Three proposed lower bounds for three attracting masses, 1, 3 and 3

In the 3D continuum (ħ = 1), three particles with masses 1, 3 and 3 have
H = p₁²/2 + p₂²/6 + p₃²/6 − 2/r₁₂ − 3/r₁₃ − 1/r₂₃.
E is the bottom of the spectrum at zero total momentum, with no exchange symmetry imposed.
Test these claims.
(a) Give the pairs 4/7, 4/7 and 6/7 of their own relative kinetic energy, which divides their ground states by those numbers: E ≥ −(3/2)/(4/7) − (27/8)/(4/7) − (3/4)/(6/7).
(b) The local energy of exp(−3r₁₂/4 − 9r₁₃/8 − 3r₂₃/4) is at least its value for a large triangle, where the 1/r terms vanish and no cosine exceeds 1: E ≥ (−3/2 − 27/8 − 3/4 − 27/8 − 3/4 − 9/8)/4.
(c) With reduced masses 3/4, 3/4 and 3/2, no pair can lie below its own ground state, so E ≥ −3/2 − 27/8 − 3/4.

Final and intermediate bounds are rounded outwards (lower ones down, upper ones up), with their coefficients rounded in the safe direction. Gaps come from the printed bounds.

1. A trial state. Any state's mean energy bounds E from above. Put r₁₂ = x + y, r₁₃ = x + z, r₂₃ = y + z, with volume r₁₂r₁₃r₂₃ dx dy dz. For the weight exp(−αx − βy − γz), let Π = αβγ. In units of 1/Π³, the overlap (the integral of 1) is 2(α + β + γ)(αβ + αγ + βγ) − 4Π, and the integral of 1/r₁₂ is 2α²β² + (α + β + γ)Π. By parts, ψ = e^(−F) has ⟨p²⟩ = ⟨∇²F⟩/2. Take ψ = exp(−r₁₂ − 3r₁₃/2 − 3r₂₃/2).
ψ² has (α, β, γ) = (5, 5, 6), Π = 150 and overlap 2·16·85 − 4·150 = 2120. 1/r₁₂ gives 2·25² + 2400 = 3650, 1/r₁₃ gives 2·30² + 2400 = 4200 and 1/r₂₃ gives 2·30² + 2400 = 4200.
Then p₁² gives 3650 + (3/2)·4200 = 9950, p₂² gives 3650 + (3/2)·4200 = 9950 and p₃² gives (3/2)·4200 + (3/2)·4200 = 12600. The kinetic energy is (1/2)·9950 + (1/6)·9950 + (1/6)·12600 = 26200/3 and the net attraction is 2·3650 + 3·4200 + 4200 = 24100.
Multiplying the exponents by λ gives ⟨H⟩ ≤ 4.1195λ² − 11.367λ. At λ ≈ 1.380, E ≤ −11.367²/(4·4.1195) ≤ −7.841.

2. A bound that holds. Each of these momenta is conjugate to its pair's separation, and is squared using p₁ + p₂ + p₃ = 0:
k₁₂ = p₁/2 − p₂/2, k₁₂² = p₁²/2 + p₂²/2 − p₃²/4
k₁₃ = 5p₁/8 − 3p₃/8, k₁₃² = 5p₁²/8 − 15p₂²/64 + 3p₃²/8
k₂₃ = 2p₂/3 − p₃/3, k₂₃² = −2p₁²/9 + 2p₂²/3 + p₃²/3
The kinetic energy is at least 0.378k₁₂² + 0.554k₁₃² + 0.16k₂₃², term by term:
p₁²: (1/2)·0.378 + (5/8)·0.554 − (2/9)·0.16 ≤ 1/2
p₂²: (1/2)·0.378 − (15/64)·0.554 + (2/3)·0.16 ≤ 1/6
p₃²: −(1/4)·0.378 + (3/8)·0.554 + (1/3)·0.16 ≤ 1/6
As ak² − g/r ≥ −g²/(4a), E ≥ −(4/0.378 + 9/0.554 + 1/0.16)/4 ≥ −8.270.

3. The claims.
(a) comes to −9.407 (rounded down), and is sound. At zero total momentum the pairs' kinetic energies add up to the total with the weights (mᵢ + mⱼ)/7, which are 4/7, 4/7 and 6/7.
(b) comes to −2.719 (rounded down), and is false: the trial state lies at least 5.122 below it. Those exponents are half the cusp values, so −1/r₁₂ − 3/(2r₁₃) − 1/(2r₂₃) is left over and the local energy has no lower bound.
(c) comes to −5.625, and is false: the trial state lies at least 2.216 below it. At zero total momentum the pairs' kinetic energies add up to the total only with the weights (mᵢ + mⱼ)/7, which are 4/7, 4/7 and 6/7.

Result: −8.270 ≤ E ≤ −7.841. Relative to the trial state's total binding, 7.841, the gaps are 5.5% (shared kinetic energy) and 20.0% (claim (a)).